Beyond T2 with three-electron density matrices: 6-fluorofulvene (C₆H₅F) with its C1–C5–C6–F dihedral at 110°, (6e, 6o)

The model geometry is planar Cs, with these bond lengths in Å: C1–C2 1.34; C1–C5 1.46; C2–C3 1.46; C3–C4 1.34; C4–C5 1.46; C5–C6 1.33; C6–F 1.33; C1–H1 1.07; C2–H2 1.07; C3–H3 1.07; C4–H4 1.07; C6–H5 1.08. Angles: C5–C1–C2 108°, C3–C2–C1 109°, C6–C5–C1 125°, F–C6–C5 123°, H1–C1–C2 128°, H2–C2–C1 127°, H3–C3–C2 124°, H4–C4–C5 124°, H5–C6–C5 125°. Dihedral: F–C6–C5–C1 180°. From there the two halves turn rigidly about C5–C6, until the dihedral C1–C5–C6–F is 110°. H is the Coulomb Hamiltonian of 6 electrons in the 6 natural orbitals of a singlet CASSCF/6-31G solution, with 22 inner orbitals kept full. This finite model is defined by its integrals in double precision, and its lower bounds say nothing about the continuum.

Orbitals (main atomic weights):
1: σ(C4–C5, C5–C6); C5 2s 25%, C5 2p 22%, C4 2p 20%
2: σ(C4–C5, C5–C6); C5 2p 49%, C4 2p 19%, C6 2p 17%
3: π(C5–C6); C5 2p 44%, C6 2p 40%
4: π*(C5–C6, C6–F); C6 2p 52%, C5 2p 34%
5: σ*(C4–C5, C5–C6); C5 2s 36%, C6 2s 16%, C5 2p 14%
6: σ*(C4–C5, C5–C6); C5 2p 45%, C4 2p 19%, C6 2s 13%

The determinant Φ with occupations |222000⟩ lies at −329.2820 hartree. E is H's lowest singlet eigenvalue, in millihartree (mEh) from there, and −E will be called the correlation energy. How much of the gap that the two-electron conditions leave do the four three-electron conditions close, and which of them matter?

Energy bounds are rounded outwards (lower ones down, upper ones up). The gaps and percentages that follow come from the printed numbers.

⟨H⟩ is linear in the one- and two-electron density matrices (the moments), so its minimum under conditions that every state obeys is a lower bound, here certified in interval arithmetic. The minimizing moments are called the optimum. With annihilators a, occupations n = a†a and their total N, ⟨B†B⟩ ≥ 0 for any linear combination B of monomials aa (D), a†a† (Q) or a†a (G). For aaa (T1) or a†aa (T2), the three-electron terms cancel in ⟨B†B + BB†⟩ ≥ 0. The moments are spin-invariant, and obey the sum rules ⟨X(N − 6)⟩ = ⟨XS_z⟩ = 0 for X = 1 or a†a.

Full CI (175 singlet functions) gives a state Ψ with the leading weights |222000⟩ 0.901, |220200⟩ 0.077, |121110⟩ 0.0044, |112011⟩ 0.0037, |211101⟩ 0.0031, |202002⟩ 0.0023. Ψ proves E ≤ −79.8069 and is numerically exact, so a lower bound's gap to that is its own slack. With two-electron moments alone:
conditions | E ≥ | gap | gap over −E | seconds
DQG | −85.23 | 5.4231 | 6.8% | 0.1
DQG+T1 | −80.740 | 0.9331 | 1.2% | 0.2
DQG+T1+T2 | −79.9003 | 0.0934 | 0.12% | 1.3

T1 and T2 each ask only that a sum of two squares be positive. With three-electron moments as further unknowns, each square can be held positive alone: ⟨B†B⟩ ≥ 0 for B of type aaa (D3) and a†a†a† (Q3), which add up to T1, and a†aa (E3) and a†a†a (F3), which add up to T2. The sum rules, now also with X = a†a†aa, tie the 20 electron triples to the 15 pairs. The unknowns grow from 372 to 3,067, and the new conditions are matrices of these sizes.
operators | size
D3, Q3, spin 1/2 | 70
D3, Q3, spin 3/2 | 20
E3, F3, spin 1/2 | 216
E3, F3, spin 3/2 | 90

Each line below adds some of them to DQG+T1+T2. An eigenvalue is the least value of a condition's mean square over B with coefficients of norm 1, and the last column has those below −10⁻⁵ of the conditions left out, at the optimum found. That optimum is uncertified. Its three-electron moments do not enter ⟨H⟩ and need not be unique, so one violated inequality can sometimes be mended at no cost, even where the whole condition cannot.
added | E ≥ | gap over −E | share of the DQG+T1+T2 gap closed | seconds | eigenvalues
D3 and Q3 | −79.9001 | 0.12% | 0.2% | 50 | E3 −0.00074, F3 −0.00078
E3 | −79.8211 | 0.018% | 85% | 43 | Q3 −0.00011, F3 −0.00015
F3 | −79.8231 | 0.020% | 83% | 31 | D3 −0.00017, E3 −0.00023
E3 and F3 | −79.8091 | 0.0028% | 98% | 47 | –
all four | −79.8090 | 0.0026% | 98% | 57 | –

With D3 and Q3, the optimum violates F3, for example on orbitals 1, 2 [σ(C4–C5, C5–C6)], 4 [π*(C5–C6, C6–F)] and 5, 6 [σ*(C4–C5, C5–C6)]. Take B₁ = a†₄↑a†₅↑a₁↓, B₂ = a†₂↑a†₄↑a₆↓ and B₃ = a†₁↑a†₄↑a₅↓.
rounded mean of | Ψ | optimum
B₁†B₁ = n₁↓(1−n₄↑)(1−n₅↑) = n₁↓ − n₁↓n₄↑ − n₁↓n₅↑ + n₁↓n₄↑n₅↑ | 0.90619 | 0.90621
B₂†B₂ = (1−n₂↑)(1−n₄↑)n₆↓ | 0.00314 | 0.00323
B₃†B₃ = (1−n₁↑)(1−n₄↑)n₅↓ | 0.00286 | 0.00292
B₁†B₂ = −(1−n₄↑)a†₁↓a†₂↑a₆↓a₅↑ | −0.02405 | −0.02403
B₁†B₃ = (1−n₄↑)a†₁↑a†₁↓a₅↓a₅↑ | −0.04392 | −0.04444
B₂†B₃ = −(1−n₄↑)a†₁↑a†₆↓a₅↓a₂↑ | 0.00246 | 0.00266
For B = B₁ − 14B₂ + 25B₃, the last column gives ⟨B†B⟩ = 0.90621 + 196×0.00323 + 625×0.00292 + 28×0.02403 − 50×0.04444 − 700×0.00266 = −0.04687, against 0.06453 in Ψ. T2 lets this pass, because the optimum's ⟨BB†⟩ is about 65, which makes up for it. Imposing this 3×3 block alone gains next to nothing.

The optima can be compared with Ψ. In this selection, n with no arrow counts both spins.
rounded mean of | Ψ | all four | DQG+T1+T2 | DQG
n₁ | 1.984 | 1.984 | 1.984 | 1.981
n₂ | 1.982 | 1.982 | 1.982 | 1.980
n₃ | 1.833 | 1.833 | 1.833 | 1.821
n₄ | 0.167 | 0.167 | 0.167 | 0.180
n₅ | 0.019 | 0.019 | 0.019 | 0.020
n₆ | 0.015 | 0.015 | 0.015 | 0.018
a†₄↑a†₄↓a₃↓a₃↑ | −0.266 | −0.266 | −0.266 | −0.277
a†₆↑a†₆↓a₂↓a₂↑ | −0.051 | −0.051 | −0.051 | −0.061
a†₅↑a†₅↓a₁↓a₁↑ | −0.049 | −0.049 | −0.049 | −0.056

So −79.8090 ≤ E ≤ −79.8069. The three-electron conditions divide the gap by about 0.0934/0.0021 = 44, for 44 times the run time.